A Delsarte–Yudin test of the axes through an eigenspace embedding of the folded 8-cube as a ground state of 1/r² on ℝP⁶⁹

N = 128 undirected axes in ℝ⁷⁰ act as classical particles. Two at an angle θ have the distance r = sin θ. The energy E sums 1/r² over all 8128 pairs, and E₀ is its minimum. The candidate is the axes through the vertices of the folded 8-cube, which is distance-regular with intersection array {8, 7, 6, 5; 1, 2, 3, 8}, projected on the eigenspace 0 of its adjacency matrix and normalized.

Bounds are rounded outwards (lower ones down, upper ones up). Unlike other decimals, differences from a bound (also as percentages) use its printed value.

A vertex has 8, 28, 56, 35 others at graph distances 1, 2, 3, 4. The eigenvalue equation for the inner products t_i at distance i reads 8t₁ = 0, 1 + 7t₂ = 0, 2t₁ + 6t₃ = 0, 3t₂ + 5t₄ = 0, so they are 0, −1/7, 0, 3/35. Their squares sum to 64/35 over all vertices, which confirms the dimension 128/(64/35) = 70. For axes these inner products are squared.

With t = cos²θ, a pair has f(t) = 1/(1 − t). The zonal polynomials of ℝP⁶⁹ are P₁ = (70t − 1)/69, P₂ = (1776t² − 144t + 1)/1633, P₃ = (146224t³ − 28120t² + 1110t − 5)/119209, P₄ = (2592512t⁴ − 885248t³ + 82992t² − 2128t + 7)/1788135, … Decimals are calculated from unrounded values, and then rounded.
t | partners n | f | P₁ | P₂ | P₃ | P₄
0 | 64 | 1 | −1/69 | 1/1633 | −5/119209 | 7/1788135
9/1225 | 35 | 1225/1216 | −17/2415 | 2.3212×10⁻⁵ | 1.4221×10⁻⁵ | −2.5155×10⁻⁶
1/49 | 28 | 49/48 | 1/161 | −2879/3920833 | 6.0265×10⁻⁵ | −4.9984×10⁻⁶
So E/N = ½ Σ n f = 466369/7296. The candidate's structure factors S_k = 1 + Σ n P_k are S₁ = 0, S₂ = 1.0194, S₃ = 0.99950, S₄ = 1.0000, so it's a 1-design. Any configuration's S_k are sums of squares, and for h = Σ c_k P_k,
2E/N = 128c₀ − h(1) + Σ n (f − h) + Σ_(k≥1) c_k S_k.
A bound needs h ≤ f and c₁, c₂, … ≥ 0.

Interpolating f at its own 0, 9/1225, 9/1225, 1/49, 1/49 gives Newton coefficients 1, 1225/1216, 1.0148574, 1.0360003, 1.0575836, and h = 1.014925 + 1.0745141 P₁ + 1.1288409 P₂ + 1.1087414 P₃ + 0.72944784 P₄. It proves E₀/N ≥ 62.426, and misses the candidate by (c₂S₂ + c₃S₃ + c₄S₄)/2 ≈ 1.5.

With S₁ = 0 the 127 partners have the mean t = 29/4445, so Jensen's inequality suggests a tangent nearby. At t = 1/153, f = 153/152 and f′ = 23409/23104, so the tangent is h = 1.014431 + 0.99872687 P₁. The slack f − h = (23409/23104)(t − 1/153)²/(1 − t) is nonnegative on [0, 1). Hence E₀/N ≥ (128c₀ − h(1))/2 ≈ (128 × 1.014431 − 153/76)/2, and
63.91700 ≤ E₀/N ≤ 63.92119.

These bounds differ by 0.00419, which is 0.80% of the 0.527 saved over random positions. Of the slack, 33.1% comes from t = 0, 0.3% from t = 9/1225 and 66.6% from t = 1/49.